Limits on short-range order in an alloy on the hcp lattice

The infinite hcp lattice consists of the integer points (x, y, z) with x − y ≡ 0 mod 3 for even z and x − y ≡ 1 mod 3 for odd z, with metric R² = x² + xy + y² + 2z². A fraction θ of the sites hold solute atoms (n = 1), and the rest host atoms (n = 0). Each symmetry class of pairs has a mean P = ⟨nᵢnⱼ⟩ and a Warren–Cowley parameter α = (P − θ²)/(θ − θ²).

class | R² | example | pairs per site
1 | 3 | (0,0,0) to (1,1,0), Δz = 0 | 3
1′ | 3 | (0,0,0) to (1,0,1), Δz = ±1 | 3
4′ | 9 | (0,0,0) to (3,0,0), Δz = 0 | 3

Bound α₄′ from both sides, over all arrangements with (θ, α₁, α₁′) = (1/2, 0.7, 0.2), (1/6, 0.25, −0.05), (1/3, −0.15, −0.15), (1/6, 0, −0.2), (1/2, −0.25, −0.3), (2/5, −0.05, −0.4), (1/5, −0.15, 0.25), (1/4, −0.2, −0.2) or (2/5, 0.15, 0.4).

An inequality that holds in every state of a small cluster can be averaged over all the cluster's symmetry images. That makes it a linear constraint on the moments (θ, P₁, P₁′, P₄′) in any configuration, periodic or not. Below, a, b, c, … are the values on a cluster's sites, in order, and brackets give the classes of their pairs. Coexisting domains of periodic structures attain any weighted mean of their moments.

For (1/2, 0.7, 0.2), P = (1 + α)/4.
On the equilateral triangle a (0,0,0), b (1,1,0), c (−1,2,0) [all pairs in class 1], the integer N = a+b+c has ⟨N⟩ = 3θ and ⟨N²⟩ = 3θ + 6P₁, so (N−1)(N−2) ≥ 0 gives L₁ = 1 − 3θ + 3P₁ ≥ 0.
P₁ = (3θ + L₁ − 1)/3 ≥ 1/6, so α₁ ≥ −1/3. Let I be solute atoms only where y ≡ 0 mod 3 (6-site cell, space group Cmcm), with moments (1/3, 0, 1/9, 1/3). Let II be host atoms only where x + y ≡ 0 mod 3 (6-site cell, space group Cmcm), with moments (2/3, 1/3, 4/9, 2/3). The mixture (1/2) I + (1/2) II attains it.
On (0,0,0), (1,1,0) [in class 1], L₂ = ⟨a(1−b)⟩ = θ − P₁ ≥ 0.
P₁ = θ − L₂ ≤ 1/2, so α₁ ≤ 1. Let III be the pure host, with moments (0, 0, 0, 0). Let IV be the pure solute, with moments (1, 1, 1, 1). The mixture (1/2) III + (1/2) IV attains it.

Now fix α₁ = 0.7, so that P₁ = 17/40.
On the equilateral triangle a (0,0,0), b (1,1,0), c (1,0,1) [ab in class 1; ac, bc in 1′], (a+b+c−1)(a+b+c−2) ≥ 0 gives L₃ = 1 − 3θ + P₁ + 2P₁′ ≥ 0.
P₁′ = (3θ + L₃ − 1 − P₁)/2 ≥ 3/80, so α₁′ ≥ −17/20. Let V be solute atoms only where x + y ≡ 0 mod 2 (4-site cell, B19 order), with moments (1/2, 1/6, 1/6, 1/6). Let VI be solute atoms only where z ≡ 1 mod 2 (2-site cell, space group P-6m2), with moments (1/2, 1/2, 0, 1/2). The mixture (9/40) V + (31/40) VI attains it.
On the sites of L₃, (a+b−c)(a+b−c−1) ≥ 0 gives L₄ = θ + P₁ − 2P₁′ ≥ 0.
P₁′ = (θ + P₁ − L₄)/2 ≤ 37/80, so α₁′ ≤ 17/20. Let VII be solute atoms only where x + y + z ≡ 0 mod 2 (4-site cell, space group Pmmn), with moments (1/2, 1/6, 1/3, 1/6). The mixture (31/80) III + (9/40) VII + (31/80) IV attains it.

Now fix α₁′ = 0.2, so that P₁ = 17/40 and P₁′ = 3/10.
On (0,0,0), (3,0,0), (1,1,0) [ac, bc in 1; ab in 4′], (a+b−c)(a+b−c−1) ≥ 0 gives L₅ = θ − 2P₁ + P₄′ ≥ 0.
P₄′ = 2P₁ + L₅ − θ ≥ 7/20, so α₄′ ≥ 2/5. Let VIII be solute atoms only where 2x − 2y + 5z ≡ 0, 3, 4, 9 mod 10 (10-site cell, space group Cmcm), with moments (2/5, 4/15, 0, 2/15). Let IX be solute atoms only where x − y ≡ 0, 1, 3, 4 mod 12 (8-site cell, space group Pmma), with moments (1/2, 1/3, 5/12, 1/6). The mixture (71/400) III + (39/80) VIII + (3/50) IX + (11/40) IV attains it.
On (0,0,0), (3,0,0) [in class 4′], L₆ = ⟨a(1−b)⟩ = θ − P₄′ ≥ 0.
P₄′ = θ − L₆ ≤ 1/2, so α₄′ ≤ 1. The mixture (11/40) III + (3/10) VI + (9/40) II + (1/5) IV attains it. These bounds on α₄′ span 30% of a lone pair's range, −1 to 1. They rule out α₄′ = 0.

For (1/6, 0.25, −0.05), P = (1 + 5α)/36, so P₁ = 1/16 and P₁′ = 1/48.
On the centred triangle a (0,0,0), b (3,0,0), c (1,1,0), d (0,3,0) [ac, bc, cd in 1; ab, ad, bd in 4′], N = a+b−c+d has ⟨N⟩ = 2θ and ⟨N²⟩ = 4θ − 6P₁ + 6P₄′, so N(N−1) ≥ 0 gives L₇ = θ − 3P₁ + 3P₄′ ≥ 0.
P₄′ = (3P₁ + L₇ − θ)/3 ≥ 1/144, so α₄′ ≥ −3/20. Let X be solute atoms only where x − y ≡ 0, 4 mod 9 (6-site cell, space group Cmcm), with moments (1/3, 1/9, 0, 0). Let XI be solute atoms only where x − y ≡ 0, 1 mod 9 (6-site cell, space group Cmcm), with moments (1/3, 1/9, 2/9, 0). The mixture (49/96) III + (11/32) X + (3/32) XI + (5/96) VIII attains it.
P₄′ = θ − L₆ ≤ 1/6, so α₄′ ≤ 1. Let XII be solute atoms only where 2x + 3z ≡ 1 mod 6 (6-site cell, space group P-62m), with moments (1/6, 0, 0, 1/6). The mixture (7/16) III + (1/4) XII + (3/16) I + (1/8) VI attains it. These bounds on α₄′ span 96% of a lone pair's range, −1/5 to 1.

For (1/3, −0.15, −0.15), P = (1 + 2α)/9, so P₁ = 7/90 and P₁′ = 7/90.
On the sites of L₇, N = a+b+c+d has ⟨N⟩ = 4θ and ⟨N²⟩ = 4θ + 6P₁ + 6P₄′, so (N−1)(N−2) ≥ 0 gives L₈ = 1 − 4θ + 3P₁ + 3P₄′ ≥ 0.
P₄′ = (4θ + L₈ − 1 − 3P₁)/3 ≥ 1/30, so α₄′ ≥ −7/20. Let XIII be solute atoms only at (0,0,0), (0,2,1), with periods (0,0,2), (2,2,0), (−2,4,0) (8-site cell, D0₁₉ order), with moments (1/4, 0, 0, 0). The mixture (2/5) XIII + (1/5) X + (1/5) XI + (1/5) V attains it.
P₄′ = θ − L₆ ≤ 1/3, so α₄′ ≤ 1. The mixture (1/90) III + (2/15) XII + (7/10) I + (7/45) VI attains it. These bounds on α₄′ span 90% of a lone pair's range, −1/2 to 1.

For (1/6, 0, −0.2), P = (1 + 5α)/36, so P₁ = 1/36 and P₁′ = 0.
Trivially P₄′ ≥ 0, so α₄′ ≥ −1/5. The mixture (5/12) III + (1/3) XIII + (1/4) X attains it.
P₄′ = θ − L₆ ≤ 1/6, so α₄′ ≤ 1. The mixture (1/9) III + (5/6) XII + (1/18) VI attains it. These bounds on α₄′ span 100% of a lone pair's range, −1/5 to 1.

For (1/2, −0.25, −0.3), P = (1 + α)/4, so P₁ = 3/16 and P₁′ = 7/40.
On (0,0,0), (3,0,0), (0,3,0) [all pairs in class 4′], (a+b+c−1)(a+b+c−2) ≥ 0 gives L₉ = 1 − 3θ + 3P₄′ ≥ 0.
P₄′ = (3θ + L₉ − 1)/3 ≥ 1/6, so α₄′ ≥ −1/3. Let XIV be host atoms only where x − y ≡ 0, 4 mod 9 (6-site cell, space group Cmcm), with moments (2/3, 4/9, 1/3, 1/3). The mixture (9/160) X + (3/80) XI + (13/16) V + (3/32) XIV attains it.
On a (0,0,0), b (1,1,0), c (−1,2,0), d (0,3,0), e (1,0,1), f (0,2,1), add these lines, whose means follow the arrows:
  −2(b + c + e + f) → −8θ
  ab + ac + bc + ef → 4P₁
  2df + ae + be + bf + cf → 6P₁′
  −2ad → −2P₄′
  ce − af → 0, in a further class 2, with R² = 6
Over 2⁶ states the least sum is −3, so L₁₀ = 3 − 8θ + 4P₁ + 6P₁′ − 2P₄′ ≥ 0.
P₄′ = (3 − 8θ + 4P₁ + 6P₁′ − L₁₀)/2 ≤ 2/5, so α₄′ ≤ 3/5. Let XV be solute atoms only where y + 2z ≡ 0, 1 mod 4 (8-site cell, space group Pnma), with moments (1/2, 1/6, 1/6, 1/3). Let XVI be solute atoms only where 2x + 3z ≡ 0, 1, 4 mod 6 (6-site cell, space group Amm2), with moments (1/2, 1/6, 2/9, 1/2). The mixture (3/5) XV + (27/80) XVI + (1/16) VI attains it. These bounds on α₄′ span 47% of a lone pair's range, −1 to 1.

For (2/5, −0.05, −0.4), P = (4 + 6α)/25, so P₁ = 37/250 and P₁′ = 8/125.
P₄′ = (3θ + L₉ − 1)/3 ≥ 1/15, so α₄′ ≥ −7/18. Let XVII be solute atoms only at (0,0,0), (3,0,0), (2,2,0), (1,4,0), (1,0,1), (4,0,1), (5,1,1), (0,2,1), with periods (0,0,2), (3,3,0), (−3,6,0) (18-site cell, space group Cmcm), with moments (4/9, 5/27, 2/27, 1/9). The mixture (63/100) X + (9/125) XVII + (61/250) V + (27/500) XIV attains it.
On a (0,0,0), b (1,1,0), c (−1,2,0), d (0,3,0), e (1,0,1), f (−1,1,1), g (0,2,1), add:
  a − 2(b + c + e + f + g) → −9θ
  ab + ac + bc + ef + eg + fg → 6P₁
  3dg + ae + af + be + bg + cf + cg → 9P₁′
  −3ad → −3P₄′
  bf + ce − 2ag → 0, in class 2
Over 2⁷ states the least sum is −3, so L₁₁ = 1 − 3θ + 2P₁ + 3P₁′ − P₄′ ≥ 0.
P₄′ = 1 − 3θ + 2P₁ + 3P₁′ − L₁₁ ≤ 36/125, so α₄′ ≤ 8/15. Let XVIII be solute atoms only where 2x + 3z ≡ 1, 3 mod 6 (6-site cell, space group P-62m), with moments (1/3, 1/6, 0, 1/3). Let XIX be solute atoms only where 2x + 2y + 5z ≡ 0, 1, 2, 6 mod 10 (10-site cell, space group Amm2), with moments (2/5, 2/15, 1/15, 4/15). The mixture (21/125) XVIII + (18/25) XIX + (12/125) XV + (2/125) VI attains it. These bounds on α₄′ span 55% of a lone pair's range, −2/3 to 1.

For (1/5, −0.15, 0.25), P = (1 + 4α)/25, so P₁ = 2/125 and P₁′ = 2/25.
Trivially P₄′ ≥ 0, so α₄′ ≥ −1/4. Let XX be solute atoms only at (0,0,0), (2,1,1), with periods (0,0,2), (2,2,0), (−2,4,0) (8-site cell, space group Cmcm), with moments (1/4, 0, 1/12, 0). The mixture (31/125) III + (76/125) XX + (3/250) X + (33/250) XI attains it.
On the sites of L₁₀, add:
  a + d + e + f → 4θ
  bc + bd + cd + ef → 4P₁
  −(ae + be + bf + cf) − 2df → −6P₁′
  −2ad → −2P₄′
  af − ce → 0, in class 2
Over 2⁶ states the least sum is 0, so L₁₂ = 2θ + 2P₁ − 3P₁′ − P₄′ ≥ 0.
P₄′ = 2θ + 2P₁ − 3P₁′ − L₁₂ ≤ 24/125, so α₄′ ≤ 19/20. Let XXI be solute atoms only where y ≡ 0, 1 mod 4 (8-site cell, space group Pbcm), with moments (1/2, 1/6, 1/3, 1/3). The mixture (56/125) III + (12/25) I + (6/125) XXI + (3/125) II attains it. These bounds on α₄′ span 96% of a lone pair's range, −1/4 to 1.

For (1/4, −0.2, −0.2), P = (1 + 3α)/16, so P₁ = 1/40 and P₁′ = 1/40.
Trivially P₄′ ≥ 0, so α₄′ ≥ −1/3. The mixture (3/40) III + (7/10) XIII + (9/80) X + (9/80) XI attains it.
On the sites of L₁₁, add:
  2a − (b + c + e + f + g) → −3θ
  bc + bd + cd + ef + eg + fg → 6P₁
  3dg + ae + af + be + bg + cf + cg → 9P₁′
  −3ad → −3P₄′
  bf + ce − 2ag → 0, in class 2
Over 2⁷ states the least sum is −1, so L₁₃ = 1 − 3θ + 6P₁ + 9P₁′ − 3P₄′ ≥ 0.
P₄′ = (1 − 3θ + 6P₁ + 9P₁′ − L₁₃)/3 ≤ 5/24, so α₄′ ≤ 7/9. Let XXII be solute atoms only where y + 2z ≡ 0 mod 4 (8-site cell, space group Pmmn), with moments (1/4, 0, 0, 1/12). The mixture (3/8) XII + (1/4) XXII + (9/40) I + (3/20) XVIII attains it. These bounds on α₄′ span 83% of a lone pair's range, −1/3 to 1.

For (2/5, 0.15, 0.4), P = (4 + 6α)/25, so P₁ = 49/250 and P₁′ = 32/125.
P₄′ = (3θ + L₉ − 1)/3 ≥ 1/15, so α₄′ ≥ −7/18. The mixture (189/1000) X + (411/1000) XI + (3/125) VII + (47/125) IX attains it.
P₄′ = θ − L₆ ≤ 2/5, so α₄′ ≤ 1. The mixture (93/250) III + (6/125) I + (2/125) VI + (141/250) II attains it. These bounds on α₄′ span 83% of a lone pair's range, −2/3 to 1.

The searches whose results were kept took 0.4 s, with candidate clusters and inequalities already listed.